Two qubits with Heisenberg exchange, and one mode with transverse coupling

With Pauli matrices X, Y, Z and an untruncated oscillator a, in units of a's quantum,
H = −0.25(X₁X₂ + Y₁Y₂ + Z₁Z₂) + a†a + 0.4(X₁ − X₂)(a + a†).
Bound the ground energy E from below, by sums of squares and by constraints on the ground state's moments.

Bounds are rounded outwards (lower ones down, upper ones up). Gaps and percentages come from the printed numbers, unless stated otherwise.

H is real and commutes with X₁X₂, Y₁Y₂(−1)^(a†a) and the relabelling (2 → 1, 1 → 2, a → −a). A Ritz state with up to 10 quanta gives E ≤ −0.6285495, which is S ≈ 0.379 below the uncoupled level at −0.250. Dropping the square A†A with A = 0.4(X₁ − X₂) + a leaves −0.32 + 0.07X₁X₂ − 0.25(Y₁Y₂ + Z₁Z₂), so E ≥ −0.8900, a gap of 0.69 S.

Any other squares A†A may be dropped too, if what remains acts on the qubits alone. Letting A combine a, a† and qubit operators of the same symmetry gives −0.6814, closing 80% of that gap. Further terms in A, the best pair first, with the runners-up in brackets:
Y₁Y₂a and Y₁Y₂a†: −0.6386, 96% closed (in their place, the pair with Z₁Z₂a would reach about −0.6386 and that with X₁X₂a −0.6814).

Rounded, such a certificate is H = R + Σ Qᵢⱼvᵢ†vⱼ, with Q positive semidefinite and given by its lower triangle:
v = (X₁ − X₂, i(Y₁Z₂ − Z₁Y₂), a, a†, Y₁Y₂a, Y₁Y₂a†),
Q = [0.105; 0.07, 0.105; 0.164, 0.036, 0.468; 0.036, 0.036, 0, 0.032; 0.036, 0.164, −0.031, 0, 0.468; 0.036, 0.036, 0, 0.031, 0, 0.032].
Expanding reproduces H's terms with oscillators, here up to adjoints and relabelling:
X₁a: 0.164 + 0.036 + 0.164 + 0.036 = 0.4
a†a: 0.468 + 0.032 + 0.468 + 0.032 = 1
iY₁Z₂a: −0.036 + 0.036 − 0.036 + 0.036 = 0
Y₁Y₂a†a: −2·0.031 + 2·0.031 = 0
What remains is R = −0.484 + 0.17X₁X₂ − 0.032Y₁Y₂ + 0.03Z₁Z₂, whose lowest eigenvalue gives E ≥ −0.656. This short version closes 90% of the first gap.

Allowing every A that is linear in the oscillator is the same as minimizing ⟨H⟩ over moments of degree 2 with all ⟨A†A⟩ ≥ 0, and gives −0.6386. An eigenstate also has ⟨[H, O]⟩ = 0, which that optimum violates. For example, with shares from unrounded bounds:
[H, X₁a] = −0.4 + 0.4X₁X₂ − X₁a − 0.5i(Y₁Z₂a − Z₁Y₂a) has the mean 0.041. Imposed alone, it closes 13% of what is left.
[H, iY₁Z₂a] = −0.4(Y₁Y₂ + Z₁Z₂) − 0.5(X₁a − X₂a) − iY₁Z₂a − 0.8(Y₁Y₂a² + Y₁Y₂a†a + Z₁Z₂a² + Z₁Z₂a†a) has the mean −0.041. Imposed alone, it closes 1.5% of what is left.
A ground state has ⟨O†[H, O]⟩ ≥ 0 as well, since O cannot lower its energy. One case limits the fourth moment:
O = a²: ⟨0.8(X₁a†²a − X₂a†²a) + 2a†²a²⟩ ≤ 0.

In the table O runs over the products whose commutator fits the degree, and ⟨Oᵢ†[H, Oⱼ]⟩ is a positive matrix.
constraints | moments | lower bound | gap/S | time
degree 2: squares | 13 | −0.6386 | 0.027 | 9 ms
and [H, O] | 13 | −0.6347 | 0.016 | 9 ms
and O†[H, O] | 13 | −0.6347 | 0.016 | 20 ms
degree 4: squares alone | 29 | −0.6386 | 0.027 | 30 ms
and O†[H, O] for O = a² | 29 | −0.62881 | 6.9e-4 | 20 ms
and [H, O] | 29 | −0.62872 | 4.5e-4 | 20 ms
and O†[H, O] | 29 | −0.6285533 | 1.0e-5 | 40 ms
Squares of degree 4 alone gain nothing, as their quartic terms cannot cancel. The solver's residuals are bounded with the ground state's ‖aᵏψ‖ ≤ 0.8ᵏ, which follows from taking those powers for O. Maximizing ⟨H⟩ under the last row's constraints gives E ≤ −0.6285454 with no trial state.

With ⟨H⟩ held below the Ritz bound, the sixth row encloses these moments of the equal mixture of ground states:
moment | first row's optimum (uncertified) | proved
⟨X₁X₂⟩ | −1.000 | [−1.0000, −0.9991]
⟨Y₁Y₂⟩ | 0.635 | [0.6429, 0.6438]
⟨Z₁Z₂⟩ | 0.635 | [0.6429, 0.6438]
⟨X₁a⟩ | −0.587 | [−0.5533, −0.5526]
⟨a²⟩ | 0.470 | [0.4421, 0.4427]
⟨a†a⟩ | 0.369 | [0.3276, 0.3283]